Error bounds on the spatial extent of HSiSi⁻

HSiSi⁻ is linear, in the order H–Si–Si′ along z. It has Si–H = 1.52 Å and Si–Si′ = 2.08 Å. Ĥ is the Coulomb Hamiltonian of 10 electrons (20 more are frozen) in 9 orbitals: 7σ² 8σ² 9σ² 3π⁴ of Hartree–Fock (RHF) in aug-cc-pVDZ, and the 4 virtual combinations closest to the STO-3G space. Its rounded integrals define a finite-basis problem, not the continuum one. Energies are in mEh, with totals counted from E(RHF) = −578.363 Eh. The Fock levels are 7σ −509 (54% on Si), 8σ −376 (35% on H), 9σ −165 (68% on Si′), 3π −76 (56% on Si), 4π 389 (56% on Si′), 10σ 427 (38% on Si′) and 11σ 849 (55% on Si). Percentages are uncertified weights of orbitals on atoms and, below, of vectors in excitations i → a of the RHF determinant (only the largest are listed).

ψ is the lowest of 1436 ¹A₁ states (in C₂v), and A is the spatial extent, Σr² over the 10 active electrons, about the centre of nuclear charge (in a₀²). Operators are projected on these states. Atomic orbitals are the valence STO-3G functions, projected on the active orbitals and Löwdin-orthogonalized. Enclose ⟨A⟩ in ψ from the means E, a and standard deviations σ, Δ of Ĥ, A in trial states φ: configuration interaction truncated by excitation rank. A sharp floor under the second level may be used. Bounds are rounded outwards. Widths are taken from the printed bounds; other table entries, intermediate steps and diagnostics use unrounded values.

As an exception, ratios quoted in the text come from the printed numbers. Bounds on sin θ are rounded up, and the worst-case cos θ down.

The one-electron matrix of A has the rounded eigenvalues 4.03, 5.4, 9.28 (×2), 11.68, 13.73 (×2), 17.56, 25.67. Filling the unrounded ones from either end with 5 pairs gives A₋ = 79.3 ≤ A ≤ A₊ = 164.8. Shell by shell, RHF gives 2×9.430 (7σ) + 2×15.662 (8σ) + 2×15.913 (9σ) + 4×13.691 (3π) ≈ 136.77. The determinant's Δ² = 2×6.29² (8σ → 10σ) + 2×4.57² (9σ → 11σ) + 2×2.36² (8σ → 11σ) + 2×1.13² (7σ → 11σ) + 2×0.936² (7σ → 10σ) + … ≈ 11.7², and its σ² = 287² is 27% 3π² → 4π², 14% 9σ 3π → 4π 10σ and 7.8% 7σ 3π → 4π 10σ. The second ¹A₁ level (95% 3π → 4π), rounded down, is β = 161. A verified Cholesky factorization of Ĥ − β plus a rank-one term proves that only ψ lies below it (this step needs the whole matrix, and is not timed below).

Write ψ = φ cos θ + χ sin θ, with χ ⊥ φ. Any admixture of levels above β adds to the spread of φ's energy, so (Temple, Eckart) tan θ ≤ σ/(β − E), which for CISD is 103.1/(161 + 72.7): at worst, sin θ = 0.404 and cos θ = 0.9147. If B ⪰ 0 has mean b in φ, Cauchy–Schwarz gives ⟨B⟩ ≥ ⟨ψ|B|φ⟩²/b ≥ (b cos θ − Δ sin θ)²/b for a positive bracket (Weinhold). Here a = 136.20 and Δ = 10.86. For B = A − 79.3 the bracket is 56.90×0.9147 − 10.86×0.404 = 47.66, so ⟨A⟩ ≥ 79.3 + 47.66²/56.90 ≈ 119.2. For B = 164.8 − A the bracket is 28.60×0.9147 − 10.86×0.404 = 21.77, so ⟨A⟩ ≤ 164.8 − 21.77²/28.60 ≈ 148.3.

The same steps for each trial state, with the milliseconds taken to find it, give:
φ | dimension | ms | E | σ | a | Δ | sin θ ≤ | lower | upper
RHF | 1 | <0.1 | 0.0 | 287 | 136.77 | 11.7 | 0.873 | 84.8 | 164.4
CISD | 78 | 0.7 | −72.7 | 103 | 136.20 | 10.9 | 0.404 | 119.2 | 148.3
CISDT | 298 | 4 | −73.9 | 91.3 | 136.17 | 10.9 | 0.363 | 121.6 | 146.8
CISDTQ | 751 | 39 | −78.4 | 24.3 | 136.07 | 10.8 | 0.102 | 133.3 | 138.5
CISDTQ5 | 1163 | 170 | −78.5 | 15.7 | 136.06 | 10.8 | 0.0654 | 134.4 | 137.6
CISDTQ56 | 1380 | 280 | −78.6 | 2.55 | 136.06 | 10.8 | 0.0107 | 135.82 | 136.30

The RHF value, 136.773, is first excluded by CISDTQ56, and that proves that correlation in this space lowers ⟨A⟩ by 0.47 to 0.96 a₀². The width at CISDTQ56 is 67% of 0.716, the distance from RHF's 136.773 to the uncertified true 136.057.

Diagonalization (uncertified) gives E₀ = −78.59 and ⟨A⟩ = 136.057, and locates the slack. For some of the trial states, the table compares the bound on sin θ that an exact E₀ would allow with the true value, and then shows what the error χ is made of and how much it changes ⟨A⟩:
φ | E − E₀ | Eckart's √((E − E₀)/(β − E₀)) | true sin θ | χ | unsigned cosine of χ and (A − a)φ | linear term, sin 2θ ⟨χ, Aφ⟩ | ⟨A⟩ − a
CISD | 5.9 | 0.16 | 0.064 | 68% quadruples | 0.066 | −0.092 | −0.14
CISDT | 4.7 | 0.15 | 0.057 | 86% quadruples | 0.056 | −0.069 | −0.11
CISDTQ | 0.23 | 0.032 | 0.010 | 60% 5-fold excitations | 0.040 | −0.0088 | −0.010
CISDTQ5 | 0.090 | 0.020 | 0.0060 | 95% 6-fold excitations | 0.020 | −0.0026 | −0.0033
CISDTQ56 | 0.0017 | 0.0027 | 0.00069 | 80% 7-fold excitations | 0.012 | −0.00018 | −0.00019

At CISDT, the bound on sin θ is 6.4 times the truth: it allows for an error only 240 above E₀, while the root-mean-square excitation is 1600. For CISDT, (A − a)φ is 89% singles and χ mainly quadruples, and taking the two as parallel overstates the linear term 18-fold.

With CISDTQ56's sin θ ≤ 0.0107, other observables are bounded too:
observable | range | RHF | a | Δ | lower | upper
local spin of Si′, S² of the electrons in its valence atomic orbitals | [0, 6] | 1.091 | 1.400 | 1.13 | 1.375 | 1.425
inverse-distance sum at Si′, Σ1/r over the active electrons, with r measured from the Si′ nucleus (in a₀⁻¹) | [2.24, 5.36] | 3.543 | 3.567 | 0.303 | 3.560 | 3.574

Varying Si–H, with new orbitals, CISDTQ56 gives:
Si–H | β − E | σ | sin θ ≤ | range | a | Δ | lower | upper
1.30 Å | 239 | 2.17 | 0.00910 | [78.1, 157.2] | 131.90 | 9.41 | 131.72 | 132.07
1.52 Å | 240 | 2.55 | 0.0107 | [79.3, 164.8] | 136.06 | 10.8 | 135.82 | 136.30
1.80 Å | 238 | 3.08 | 0.0130 | [80.9, 174.8] | 142.08 | 12.5 | 141.74 | 142.41
2.10 Å | 234 | 3.65 | 0.0157 | [82, 187] | 149.57 | 14.5 | 149.10 | 150.04
2.40 Å | 209 | 4.16 | 0.0200 | [81, 199] | 158.3 | 16.7 | 157.5 | 159.0

So ⟨A⟩ rises at each step from 1.30 Å to 2.40 Å.